Quantum free energy of a uniaxial quartic trap at T = 1/2

With ħ and Boltzmann's constant 1, H = (p_x² + p_y² + p_z²)/2 + V on the whole of space, and V = 2x² + 2y² − 2z² + (1/4)(x² + y² + z²)². Bound F = −T ln Z, where Z = tr e^(−H/T).

Bounds are rounded outwards (lower ones down, upper ones up), and the gaps between them come from the printed numbers, unless stated otherwise.

Expanded, V = (1/4)x⁴ + (1/2)x²y² + (1/2)x²z² + (1/4)y⁴ + (1/2)y²z² + (1/4)z⁴ + 2x² + 2y² − 2z².

Take a Gaussian state centred at (0, 0, 7/4) with covariances [7/40, 0, 0; 0, 7/40, 0; 0, 0, 1/5] in position and [10/7, 0, 0; 0, 10/7, 0; 0, 0, 9/7] in momentum. By Wick, ⟨x⁴⟩ ≈ 0.09188, ⟨x²y²⟩ ≈ 0.030625, ⟨x²z²⟩ ≈ 0.57094, ⟨y⁴⟩ ≈ 0.09188, ⟨y²z²⟩ ≈ 0.57094, ⟨z⁴⟩ ≈ 13.1739, ⟨x²⟩ ≈ 0.1750, ⟨y²⟩ ≈ 0.1750 and ⟨z²⟩ ≈ 3.2625, so ⟨H⟩ ≈ 2.07143 + 0.02297 + 0.01531 + 0.28547 + 0.02297 + 0.28547 + 3.29348 + 0.35000 + 0.35000 − 6.52500 ≈ 0.1721. The covariances' product has eigenvalues (n + ½)² = 1/4, 1/4, 9/35, and those Bose occupations give the entropy S = Σ[(n + 1)ln(n + 1) − n ln n] ≈ 0.0422. Any state has ⟨H⟩ − TS ≥ F (Gibbs–Bogoliubov), so F ≤ 0.1510.

Oscillator states |n,m,l⟩ of frequencies 11/4, 11/4 and 5/2 about (0, 0, 7/4) have ⟨H⟩ ≈ 0.0495868n² + 0.0661157nm + 0.0727273nl + 0.0495868m² + 0.0727273ml + 0.06l² + 2.77810n + 2.77810m + 2.42023l + 0.155047, whose lowest values are 0.155, 2.635, 2.983, 2.983, 5.236, 5.536, 5.536. By Peierls's inequality their Boltzmann factors sum to at most Z, so all those with n, m, l ≤ 9 together give F ≤ 0.1481.

From below, V = (49/12)x² + (49/12)y² + (1/12)z² − 625/144 + P with P = (1/4)(x² + y² + z² − 25/6)² ≥ 0. Dropping P lowers every level, and leaves a harmonic well with floor −625/144 and ω² = 1/6, 49/6, 49/6. The floor plus Σ T ln(2 sinh(ω/2T)), about −4.34028 − 0.08755 + 1.42722 + 1.42722, gives F ≥ −1.5734.

Another split, picked for its gap in a larger basis, is V = (19/4)x² + (19/4)y² + (3/4)z² − 121/16 + P with P = (1/4)(x² + y² + z² − 11/2)². Now keep P, and let Π project on the harmonic well's states of few quanta. The levels of ΠHΠ bound F from above. Replacing P by the smaller PΠ(ΠPΠ)⁻¹ΠP (Bazley–Fox) bounds it from below, and changes only finitely many harmonic levels, so the rest sum exactly. Gaps are relative to the estimated mean energy above V's minimum, Δ ≈ 4.18.
quanta | states | F ≥ | F ≤ | gap/Δ | time
1 | 4 | −1.674 | 1.344 | 72% | <0.01 s
2 | 10 | −0.878 | 0.530 | 34% | 0.01 s
3 | 20 | −0.429 | 0.059 | 12% | 0.02 s
4 | 35 | −0.290 | −0.144 | 3.5% | 0.03 s
6 | 84 | −0.266 | −0.181 | 2.0% | 0.1 s
8 | 165 | −0.243 | −0.231 | 0.29% | 0.3 s
11 | 364 | −0.2393 | −0.2376 | 0.041% | 1 s
14 | 680 | −0.23887 | −0.23860 | 0.0065% | 4 s
With 364 states the first levels lie in [0.108, 0.110], [0.131, 0.134], [1.971, 1.981], [2.485, 2.493], [2.8662, 2.8671], [2.8662, 2.8671], [2.917, 2.922]. With the first split, 84 states would leave an unrounded gap of 15% of Δ. That split's harmonic bound beats the first row's lower bound.

These are the bounds on F over a range of temperatures, with each simple method's parameters chosen anew.
T | harmonic: F ≥ | 680 states | Gaussian: F ≤ | Peierls: F ≤
1 | −2.443 | [−0.839, −0.837] | −0.055 | −0.137
1/2 | −1.574 | [−0.239, −0.238] | 0.151 | 0.149
1/4 | −1.276 | [−0.054, −0.053] | 0.155 | 0.156
1/8 | −1.174 | [0.033, 0.034] | 0.155 | 0.156